Elementary eigenfunctions of He⁺ beside an antiproton at E = −1/8

An electron in ℝ³ has H = −½Δ − 2/r_A + 1/r_B in atomic units, with A and B fixed R apart. In ξ = (r_A+r_B)/R and η = (r_B−r_A)/R, some eigenfunctions are an exponential times a polynomial. At which distances does that happen for axial angular momentum 1 and energy −1/8? Which levels are these, and what bounds follow at other R?

Bounds are rounded outwards (lower ones down, upper ones up). Slacks come from the printed bounds.

Put p = (1/4)R and ψ = (x+iy)f(ξ)g(η), with AB along z. Then 2r_Ar_B(H + 1/8) acts on fg as X + Y, where
X = −(ξ²−1)∂² − 4ξ∂ + p²(ξ²−1) − 4pξ and Y = −(1−η²)∂² + 4η∂ + p²(1−η²) − 12pη,
the last coefficients being R times the charges' sum 1 and difference 3. A solution needs Xf = αf and Yg = −αg. With s = ξ − 1, X acts as follows on the powers of s that multiply e^(−ps):
1 → 0.
So it keeps polynomials of degree 0. In w = −η − 1, −Y has the same form, and keeps those of degree 4:
1 → −8p − 8pw,
w → −4 + (−4p − 4)w − 6pw²,
w² → −12w − 10w² − 4pw³,
w³ → −24w² + (4p − 18)w³ − 2pw⁴,
w⁴ → −40w³ + (8p − 28)w⁴.

The constant forces α = 0. The leading minors of minus the 5×5 tridiagonal matrix are
8p,
32p²,
−256p²,
−2048p³ − 4608p²,
16384p⁴ − 129024p².
The last vanishes, for p ≠ 0, exactly when 8p² − 63 = 0. That has one positive root. The zeros of f on ξ > 1 and of g on |η| < 1 then say which level it is, by Sturm's theorem, and it is named after its united-atom limit.

p ≈ 2.806, R₀ in [11.224, 11.225], α = 0: f ≈ e^(−pξ) has no node and g ≈ (η+2.75)(η+1.78)(η+1.23)(η−0.78)e^(pη) has one node, so this is 3dπ.

By the virial theorem the product RE falls along a level as R grows. So (−1/8)R₀/R is a lower bound at every R < R₀, and an upper bound at every R > R₀. Here it is beside enclosures from long Laguerre and Legendre series with proved tails, the slack being its distance from their nearer end:
level | R | bound | enclosure | slack/(−E)
3dπ | 11 | E ≥ −0.1276 | [−0.1233, −0.1232] | 3.5%
3dπ | 12 | E ≤ −0.1169 | [−0.1309, −0.1308] | 11%